Barta's bound for the XXZ model on an 18-site fragment of the square lattice

For 18 spins 1/2, H = Σ (SᵢˣSⱼˣ + SᵢʸSⱼʸ + 0.5 SᵢᶻSⱼᶻ) over 26 bonds: the path 13–14–…–17, 1–2, 1–5, 2–3, 2–6, 3–4, 3–7, 4–8, 5–6, 5–9, 6–7, 6–10, 7–8, 7–11, 8–12, 9–10, 9–13, 10–11, 10–14, 11–12, 11–15, 12–16, 16–18. Bound the lowest energy E with total Sᶻ = 0, and the step from E to the lowest energy with Sᶻ = 1.

Bounds are rounded outwards (lower ones down, upper ones up) unless marked “about”, and the stars' minima are rounded down. Errors and the step's range come from the printed bounds.

Rotating the sublattice {1,3,6,8,9,11,14,16} by π about z (Marshall) makes every exchange element −1/2, so E ≥ min Hψ/ψ for any ψ > 0 on the 48,620 configurations with 9 spins down. If a counts antiparallel bonds, ψ = 1 has Hψ/ψ = 3.25 − 0.75a. As a is at most 25 and averages 26×2×9×9/(18×17) = 234/17, −15.5 ≤ E ≤ −7.073.

Take ψ = tᵃ with t = 1.18. Exchanging an antiparallel bond's spins adds −½t^(the change in a) to the diagonal energy. The worst configuration at 12 of the 21 values of a:
a | configurations | down spins of the worst | Hψ/ψ
25 | 4 | {2,4,5,7,10,12,13,15,17} | −3 − ½(t⁻¹ + 8t⁻³ + 4t⁻⁴ + 8t⁻⁵ + 4t⁻⁶) ≥ −9.380
23 | 8 | {1,3,6,8,9,11,12,14,16} | −2.5 − ½(3t⁻¹ + 8t⁻³ + 5t⁻⁴ + 5t⁻⁵ + 2t⁻⁶) ≥ −8.959
21 | 152 | {2,4,5,7,9,11,12,14,16} | −2 − ½(2 + 7t⁻¹ + t⁻² + 9t⁻³ + 2t⁻⁴) ≥ −9.580
20 | 352 | {1,4,6,7,10,12,13,15,16} | −1.75 − ½(4t + 6t⁻¹ + 2t⁻² + 6t⁻³ + 2t⁻⁴) ≥ −9.713
19 | 760 | {1,4,6,7,9,12,13,15,16} | −1.5 − ½(4t + 2 + 6t⁻¹ + 3t⁻² + 4t⁻³) ≥ −9.697
17 | 3172 | {2,4,5,6,11,12,13,15,17} | −1 − ½(4t² + 4 + 9t⁻¹) ≥ −9.599
15 | 6736 | {2,3,5,8,9,12,13,15,16} | −0.5 − ½(t⁵ + t³ + 8t + 1 + 4t⁻¹) ≥ −9.381
13 | 8144 | {1,3,4,5,9,11,12,15,16} | −½(t⁵ + t⁴ + 3t² + 7t + 1) ≥ −8.832
11 | 4096 | {1,4,5,8,9,12,13,15,16} | 0.5 − ½(3t⁵ + 3t³ + 4t + 1) ≥ −8.257
9 | 1164 | {5…12,17} | 1 − ½(4t⁵ + 4t³ + t) ≥ −7.452
7 | 128 | {3,4,7,8,11…15} | 1.5 − ½(t⁶ + 2t⁴ + 4t³) ≥ −5.075
5 | 16 | {1…8,17} | 2 − ½(2t⁶ + 2t⁴ + t³) ≥ −3.460
The other values of a give at least −9.656, so E ≥ −9.713. Raising t worsens the row a = 17, and lowering it a = 20. Numerically, those values of a hold 17% and 8.2% of the true state's weight.

For comparison, a star of d bonds with Sᶻ = m has its lowest level at −Δ/4 − ½√((d+1)²/4 + (Δ² − 1)m²) if |m| ≤ (d − 1)/2, where Δ = 0.5 is the zz coupling. Its polarized states, at Δd/4, lie higher. H is the sum of the stars of 2, 3 and 4 bonds around {1,3,6,8,9,11,14,16}, with the minima −0.125 − ½√(1.5² − 0.75×0.5²), −0.125 − 4/4 and −0.125 − ½√(2.5² − 0.75×0.5²), so E ≥ −0.844 − 4×1.125 − 3×1.357 = −9.415.

The eigenvector certifies −8.45531 ≤ E ≤ −8.45530. Barta's and Rayleigh's bounds, each optimized, with parameters counted after symmetry and errors relative to that upper end:
  tᵃ (1 parameter): −9.681 (14%) and −8.185 (3.2%)
  a factor per bond (13 parameters, 0.2 s): −9.297 (10%) and −8.265 (2.3%)
  + pairs at distance 2 (35 parameters, 1 s): −9.004 (6.5%) and −8.400 (0.65%)
  + all pairs (66 parameters, 4 s): −8.820 (4.3%) and −8.430 (0.30%)
Rayleigh's best t is about 1.264, and at its unrounded value Barta's bound is about −10.4.

With 8 spins down, such functions give [−8.746, −8.335]. So by them alone the step lies between −8.746 + 8.43 = −0.316 and −8.335 + 8.82 = 0.485, which doesn't even show its sign. That sector's eigenvector certifies [−8.36241, −8.36240], and the two eigenvectors narrow the difference to [0.09289, 0.09291].